The ground-state spin of Cr₁₆ as a truncated tetrahedron with capped hexagons

All 16 sites are Cr³⁺ (s = 3/2). H = Σ J Sᵢ·Sⱼ over 42 bonds (model values, cm⁻¹):
J = 16 on the path 1–2–…–16, 1–3, 1–5, 1–6, 1–13, 2–10, 2–12, 2–13, 3–5, 3–10, 4–8, 4–9, 4–10, 5–7, 5–8, 6–13, 6–14, 7–14, 7–15, 8–15, 9–11, 9–15, 10–12, 11–15, 11–16, 12–16, 13–16, 14–16
Without diagonalizing, which total spin from 0 to 24 has the least energy E(S)? M is the total Sᶻ.

Bounds are rounded outwards (lower ones down, upper ones up). Differences and the percentage come from the printed bounds.

Lieb–Mattis fails on the loop 1–2–3–1, with its 3 antiferromagnetic bonds. A best collinear state turns 2, 3, 4, 6, 8, 11, 12, 14 down and frustrates 14 bonds, for an energy −1512 + 2×504 = −504 and |M| = 0. Others tie with it at |M| = 3. A matrix-product state certifies E(0) ≤ −771.16. Any sector with a lower bound above that is out.

Split H − 84M into solvable pieces and their symmetry images, whose minima add up to a lower bound. S(A) sums the spins on the sites A. M′ is a piece's own M:
  4 S(1,2,3)² − 28M′ is least at spin 5/2: 4×8.75 − 28×(5/2) = −35; likewise S(4,8,9)², S(6,7,14)² and S(11,12,16)²
  4 S(1,2,13)² − 16M′ is least at spin 3/2: 4×3.75 − 16×(3/2) = −9 [12 images]
  4 S(1,5,6)² − 12M′ is least at spin 1/2: 4×0.75 − 12×(1/2) = −3 [12 images]
Bonds in several pieces get their full J: 2×8 = 16 on 1–2, 1–5, 1–6 (and bonds equivalent by symmetry). The pieces' fields total 28 + 2×16 + 2×12 = 84 on 1, 2, 3, 4, 6, 7, 8, 9, 11, 12, 14, 16; 3×16 + 3×12 = 84 on 5, 10, 13, 15. Subtract the squares' s(s+1) terms, 1260. The sum is −4×35 − 12×9 − 12×3 − 1260 = −1544, so at M = S, E(S) ≥ −1544 + 84S. That reaches −771.16 at S ≈ 9.20, and excludes S ≥ 10.

A moment bound minimizes ⟨H⟩ requiring only ⟨O†O⟩ ≥ 0 for spin polynomials O of a given degree (at degree 3, scalars and vectors on connected sites), and that S² acts as S(S+1) in the moments used. Optimality adds two facts about a sector's lowest state: ⟨[H, Sᵢ·Sⱼ×Sₖ]⟩ = 0, and ⟨[O, [H, O]]⟩ ≥ 0 for O = Σ c Sᵢ·Sⱼ. Certified bounds on E(S) (costs are for S = 0), with a dash where one wasn't run:
S | multiplets | degree 1 (9 moments, <0.1 s) ≥ | degree 2 (357, 0.6 s) ≥ | + optimality (357, 0.9 s) ≥ | + degree 3 (4109, 44 s) ≥ | trial ≤
0 | 8,976,188 | −1000.01 | −823.71 | −820.86 | −802.45 | −771.16
1 | 2.6×10⁷ | −1007.94 | −820.71 | −817.89 | −800.29 | −767.47
2 | 3.9×10⁷ | −1005.30 | −811.37 | −808.24 | −791.01 | −758.23
3 | 4.8×10⁷ | −995.78 | −795.19 | −791.68 | −774.73 | −741.55
4 | 5.1×10⁷ | −979.53 | −772.00 | −768.09 | – | –
5 | 4.9×10⁷ | −956.57 | −741.73 | – | – | –
6 | 4.3×10⁷ | −926.94 | −704.22 | – | – | –
7 | 3.6×10⁷ | −890.63 | −659.52 | – | – | –
8 | 2.8×10⁷ | −847.64 | −607.66 | – | – | –
9 | 2.0×10⁷ | −797.99 | −548.68 | – | – | –
The spins not listed are already excluded.

Degree 1 removes none; degree 2 removes S = 5 to 9; optimality removes S = 4; degree 3 removes none. E(0) is enclosed to 31.29 cm⁻¹ (4.1% of 771.16). The bounds don't decide among S = 0 to 3. The trial energy for S = 1 is 3.69 cm⁻¹ above that for 0, and E(1) is enclosed to 32.82.

Uncertified, symmetrized ⟨Sᵢ·Sⱼ⟩ at S = 0 in the last relaxation (trial state in brackets), for one bond of each symmetry class: −1.24 (−1.15) on 1–2, −1.05 (−1.00) on 1–5, −1.68 (−1.73) on 1–6.